Anticommuting sets for the Ising model in a tilted field on a star with three arms

Each site has a spin ½ with Pauli matrices X, Y, Z, and a string is a product of these. Enclose the lowest eigenvalue E₀ of
  (a) H = −Z₁Z₂ − Z₁Z₃ − Z₁Z₄ − 5X₁ − 5X₂ − 5X₃ − 5X₄ − 2Z₁ − Z₂ − Z₃ − Z₄
  (b) H = −2Z₁Z₂ − 2Z₁Z₃ − 2Z₁Z₄ − 2X₁ − 2X₂ − 2X₃ − 2X₄ − Z₁ − Z₂ − Z₃ − Z₄

Bounds are rounded outwards (lower ones down, upper ones up). Percentages come from the rounded numbers as printed.

(a) Giving each term its own lowest eigenvalue, E₀ ≥ −28. These terms anticommute:
  Z₁Z₂ with X₁, X₂
  Z₁Z₃ with X₁, X₃
  Z₁Z₄ with X₁, X₄
  X₁ with Z₁
  X₂ with Z₂
  X₃ with Z₃
  X₄ with Z₄
A sum Σ aP of mutually anticommuting strings squares to Σ a², so it is at least −√(Σ a²). Splitting the terms into such groups,
  −5X₁ − 2Z₁ ≥ −√(25 + 4) = −√29
  −5X₂ − Z₂ ≥ −√(25 + 1) = −√26
  −5X₃ − Z₃ ≥ −√(25 + 1) = −√26
  −5X₄ − Z₄ ≥ −√(25 + 1) = −√26
  −Z₁Z₂ − Z₁Z₃ − Z₁Z₄ ≥ −3 (term by term)
and E₀ ≥ −3 − 3√26 − √29 ≥ −23.6823.

Putting a = ⟨P⟩ gives Σ⟨P⟩² ≤ 1 on any such set. These inequalities can be added with weights, even where the sets overlap. The weighted sets
  2 × {X₁, Z₁}
  1 × {X₂, Z₂}
  1 × {Z₁Z₂, X₂}
  1 × {X₃, Z₃}
  1 × {Z₁Z₃, X₃}
  1 × {X₄, Z₄}
  1 × {Z₁Z₄, X₄}
add up to ⟨Z₁Z₂⟩² + ⟨Z₁Z₃⟩² + ⟨Z₁Z₄⟩² + 2⟨X₁⟩² + 2⟨X₂⟩² + 2⟨X₃⟩² + 2⟨X₄⟩² + 2⟨Z₁⟩² + ⟨Z₂⟩² + ⟨Z₃⟩² + ⟨Z₄⟩² ≤ 8. By Cauchy–Schwarz, with each squared coupling divided by its coefficient in that sum,
  ⟨H⟩² ≤ 8·(1 + 1 + 1 + 25/2 + 25/2 + 25/2 + 25/2 + 4/2 + 1 + 1 + 1) = 464,
so E₀ ≥ −4√29 ≥ −21.5407.

For an upper bound, take these blocks side by side (unnormalized, with Z = 1 on ↑):
  4|↑↑⟩ + 3|↑↓⟩ + 2|↓↑⟩ + 2|↓↓⟩ on sites 1 and 3, with ⟨X₁⟩ = 28/33, ⟨Z₁⟩ = 17/33, ⟨X₃⟩ = 32/33, ⟨Z₃⟩ = ⟨Z₁Z₃⟩ = 7/33
  4|↑⟩ + 3|↓⟩ on site 2, with ⟨X₂⟩ = 24/25, ⟨Z₂⟩ = 7/25
  4|↑⟩ + 3|↓⟩ on site 4, with ⟨X₄⟩ = 24/25, ⟨Z₄⟩ = 7/25
A term's mean is the product of its parts' means in the blocks. This gives ⟨H⟩ = −(17/33)·(7/25) − 7/33 − (17/33)·(7/25) − 5·(28/33) − 5·(24/25) − 5·(32/33) − 5·(24/25) − 2·(17/33) − 7/25 − 7/33 − 7/25 = −3464/165 ≤ −20.9939.

Hence −21.5407 ≤ E₀ ≤ −20.9939, a gap of 2.6% of the trial energy's depth below the spectrum's mean (at 0). Numerically (uncertified) E₀ ≈ −21.0897, so the lower bound has 82% of the slack. In the numerical ground state the sets have Σ⟨P⟩² ≈ 0.98, 0.99, 0.96, 0.99, 0.96, 0.99, 0.96. Equality in the bound would need, among other things, ⟨X₁⟩ ≈ 0.93, ⟨Z₁Z₂⟩ ≈ 0.37 and ⟨Z₁Z₃⟩ ≈ 0.37, where that state has 0.87, 0.20 and 0.20.

(b) Term by term, E₀ ≥ −18. Grouping the terms,
  −2X₁ − Z₁ ≥ −√(4 + 1) = −√5
  −2X₂ − 2Z₁Z₂ ≥ −√(4 + 4) = −2√2
  −2X₃ − 2Z₁Z₃ ≥ −√(4 + 4) = −2√2
  −2X₄ − 2Z₁Z₄ ≥ −√(4 + 4) = −2√2
  −Z₂ − Z₃ − Z₄ ≥ −3 (term by term)
and E₀ ≥ −3 − 6√2 − √5 ≥ −13.7214.

The weighted sets
  2 × {X₁, Z₁}
  2 × {X₂, Z₂}
  1 × {Z₁Z₂, X₁}
  3 × {Z₁Z₂, X₂}
  2 × {X₃, Z₃}
  1 × {Z₁Z₃, X₁}
  3 × {Z₁Z₃, X₃}
  2 × {X₄, Z₄}
  1 × {Z₁Z₄, X₁}
  3 × {Z₁Z₄, X₄}
add up to 4⟨Z₁Z₂⟩² + 4⟨Z₁Z₃⟩² + 4⟨Z₁Z₄⟩² + 5⟨X₁⟩² + 5⟨X₂⟩² + 5⟨X₃⟩² + 5⟨X₄⟩² + 2⟨Z₁⟩² + 2⟨Z₂⟩² + 2⟨Z₃⟩² + 2⟨Z₄⟩² ≤ 20. By Cauchy–Schwarz,
  ⟨H⟩² ≤ 20·(4/4 + 4/4 + 4/4 + 4/5 + 4/5 + 4/5 + 4/5 + 1/2 + 1/2 + 1/2 + 1/2) = 164,
so E₀ ≥ −2√41 ≥ −12.8063.

For an upper bound, take these blocks side by side:
  6|↑⟩ + |↓⟩ on site 1, with ⟨X₁⟩ = 12/37, ⟨Z₁⟩ = 35/37
  3|↑⟩ + |↓⟩ on site 2, with ⟨X₂⟩ = 3/5, ⟨Z₂⟩ = 4/5
  3|↑⟩ + |↓⟩ on site 3, with ⟨X₃⟩ = 3/5, ⟨Z₃⟩ = 4/5
  3|↑⟩ + |↓⟩ on site 4, with ⟨X₄⟩ = 3/5, ⟨Z₄⟩ = 4/5
This gives ⟨H⟩ = −2·(35/37)·(4/5) − 2·(35/37)·(4/5) − 2·(35/37)·(4/5) − 2·(12/37) − 2·(3/5) − 2·(3/5) − 2·(3/5) − 35/37 − 4/5 − 4/5 − 4/5 = −449/37 ≤ −12.1351.

Hence −12.8063 ≤ E₀ ≤ −12.1351, a gap of 5.5% of the trial energy's depth below the spectrum's mean (at 0). Numerically E₀ ≈ −12.1811, so the lower bound has 93% of the slack. In the ground state the sets have Σ⟨P⟩² ≈ 0.98, 0.99, 0.72, 0.93, 0.99, 0.72, 0.93, 0.99, 0.72, 0.93. Equality in the bound would need, among other things, ⟨X₁⟩ ≈ 0.62, ⟨X₂⟩ ≈ 0.62 and ⟨X₃⟩ ≈ 0.62, where that state has 0.35, 0.58 and 0.58.